The N–F midpoint density in NF₂⁺ from energy bounds alone

NF₂⁺ lies in the yz plane, with z pointing from N along the bisector of its two equal bonds. It has N–F = 1.24 Å and ∠FNF = 108°. Ĥ is the Coulomb Hamiltonian of 14 electrons (10 more are frozen) in 10 orbitals: 4a₁² 3b₂² 5a₁² 1b₁² 4b₂² 1a₂² 6a₁² of Hartree–Fock (RHF) in cc-pVDZ, and the 3 virtual combinations closest to the STO-3G space. Its rounded integrals define a finite-basis problem, not the continuum one. Energies are in mEh, with totals counted from E(RHF) = −252.739 Eh. The Fock levels are 4a₁ −1487 (66% on F), 3b₂ −1270 (77% on F), 5a₁ −1251 (70% on F), 1b₁ −1204 (75% on F), 4b₂ −1083 (100% on F), 1a₂ −1077 (100% on F), 6a₁ −987 (52% on N), 2b₁ −342 (75% on N), 7a₁ 86 (53% on N) and 5b₂ 89 (61% on N). Percentages are uncertified weights of orbitals on sets of like atoms and, below, of vectors in excitations i → a of the RHF determinant (only the largest are listed).

ψ is the lowest of 1294 ¹A₁ states (in C₂v), and A is the N–F midpoint density, the density of all electrons halfway between those nuclei, averaged over the 2 such bonds (in a₀⁻³). Operators are projected on these states. Enclose ⟨A⟩ in ψ from the concavity of the lowest energy of Ĥ + λA, using a sharp floor under the second level and these trial states, found anew at each λ in fixed orbitals: Ritz vectors in the Hartree–Fock determinant's Krylov spaces. Bounds are rounded outwards. Widths are taken from the printed bounds; other table entries, intermediate steps and diagnostics use unrounded values.

As exceptions, the worked example's bounds on ⟨A⟩, its δ, each λ* and ratios quoted in the text come from the printed numbers. The Ritz bound U is rounded up, and Temple's L down.

Shell by shell, RHF gives 0.24316 (frozen electrons) + 2×0.03253 (4a₁) + 2×0.06283 (3b₂) + 2×0.00302 (5a₁) + 2×0.01076 (4b₂) + 2×0.01631 (6a₁) ≈ 0.4941. A's spectrum lies between A₋ = 0.243 and A₊ = 0.501. With ψ as a trial state, the lowest ¹A₁ level of Ĥ + λ(A − 0.494) obeys E₀(λ) ≤ E₀(0) + λ(⟨A⟩ − 0.494). So ⟨A⟩ is enclosed by a Ritz bound U ≥ E₀(0) and Temple's L = E − σ²/(β − E) ≤ E₀(±λ), where E and σ are a trial state's mean energy and spread. β is the second level (at λ = 0, 84% 6a₁² → 2b₁²) rounded down, and is proved by an untimed Cholesky factorization after lifting the lowest state. λ is in mEh per a₀⁻³.

Krylov 6 (6 functions) has U = −124.42. At λ = 2000, L = −136.001 − 70.716²/(174 + 136.001) ≈ −152.14, so ⟨A⟩ ≥ 0.494 + (−152.14 + 124.42)/2000 ≈ 0.480. At λ = −5000, L = −114.016 − 45.669²/(339 + 114.016) ≈ −118.62, so ⟨A⟩ ≤ 0.494 + (−124.42 + 118.62)/5000 ≈ 0.493.
λ | E | σ | β | L | ⟨A⟩
−20000 | −151.33 | 42.6 | 347 | −154.97 | ≤ 0.496
−10000 | −119.02 | 43.3 | 354 | −122.98 | ≤ 0.494
−5000 | −114.02 | 45.7 | 339 | −118.62 | ≤ 0.493
−2000 | −117.70 | 52.7 | 313 | −124.14 | ≤ 0.494
−1000 | −120.55 | 56.2 | 292 | −128.21 | ≤ 0.498
0 | −124.43 | 60.4 | 261 | −133.90 | –
500 | −126.80 | 62.7 | 242 | −137.48 | ≥ 0.467
1000 | −129.51 | 65.2 | 222 | −141.61 | ≥ 0.476
2000 | −136.00 | 70.7 | 174 | −152.14 | ≥ 0.480
5000 | −167.07 | 92.3 | −50 | −239.87 | ≥ 0.470
10000 | −292.46 | 172 | −409 | none | –

Summed over excited states, the uncertified curvature −E₀″(0) is χ = 2×0.00820²/431 (57% 1b₁ → 2b₁) + 2×0.00394²/619 (66% 4b₂ → 5b₂) + 2×0.00432²/732 (42% 5a₁ → 7a₁) + 2×0.00718²/1139 (16% 4a₁ → 7a₁) + … ≈ 1.28×10⁻⁶. If the uncertainty δ = U − L(0) = 9.48 and χ stayed constant, ±λ would give a width of 2δ/λ + χλ, which is least, 0.0099, at λ* = √(18.96/(1.28×10⁻⁶)) ≈ 3800. Of the actual 0.013, rounding aside, about 56% comes from the errors of L, 31% from curvature and the rest from the error of U. Upper bounds E cannot replace L: doing so at λ = ±200 would claim [0.48943, 0.48967], and miss the true 0.48920.

For each trial space, trying round λ in a range set by λ*, the excitation gap and A's spread, and with the width in units of 0.00485, the distance from RHF's 0.49405 to the uncertified true 0.48920:
trial | dimension | ms each | δ | λ* | best λ tried | lower | upper | width
RHF | 1 | <0.1 | 830 | 36000 | 2000, −20000 | A₋ | A₊ | 53
Krylov 2 | 2 | 3 | 150 | 15000 | 2000, −20000 | 0.38 | A₊ | 25
Krylov 4 | 4 | 4 | 30 | 6800 | 2000, −10000 | 0.465 | 0.495 | 6.2
Krylov 6 | 6 | 6 | 9.5 | 3800 | 2000, −5000 | 0.480 | 0.493 | 2.7
Krylov 8 | 8 | 7 | 2.6 | 2000 | ±2000 | 0.4857 | 0.4914 | 1.2
Krylov 12 | 12 | 10 | 0.034 | 230 | ±200 | 0.48888 | 0.48949 | 0.13
Krylov 16 | 16 | 13 | 0.00096 | 39 | ±50 | 0.48914 | 0.48925 | 0.023

From Krylov 6 to Krylov 16, δ shrinks 9900-fold and the width 120-fold. The RHF value, 0.494052, is first excluded by Krylov 6, and Krylov 16 proves that correlation in this space lowers ⟨A⟩ by 0.00480 to 0.00492 a₀⁻³. Of the uncertified shift, −0.00485, changes of occupation (chiefly 1b₁ −0.042, 6a₁ −0.045, 2b₁ +0.096, 7a₁ +0.045 and 5b₂ +0.042) supply −0.00290. The other −0.00195 is off-diagonal, A_pq times the density matrix, with its largest terms from 6a₁–7a₁ (2×0.00462×(−0.0899) ≈ −0.00083), 3b₂–4b₂ (2×0.0260×(−0.0115) ≈ −0.00060) and 4b₂–5b₂ (2×0.00469×(−0.0409) ≈ −0.00038).

Varying N–F, with new orbitals but λ kept near its best value above, Krylov 16 gives:
N–F | RHF value | β − U | δ | λ | lower | upper
1.10 Å | 0.7192 | 477 | 0.00087 | ±50 | 0.716745 | 0.716825
1.24 Å | 0.4941 | 388 | 0.00096 | ±50 | 0.48914 | 0.48925
1.50 Å | 0.2488 | 207 | 0.091 | ±200 | 0.2364 | 0.2378
1.70 Å | 0.1503 | 120 | 1.9 | ±200 | 0.124 | 0.145
2.00 Å | 0.0758 | 40 | 93 | ±200 | −0.42 | 0.51

So ⟨A⟩ falls at each step up to 1.70 Å.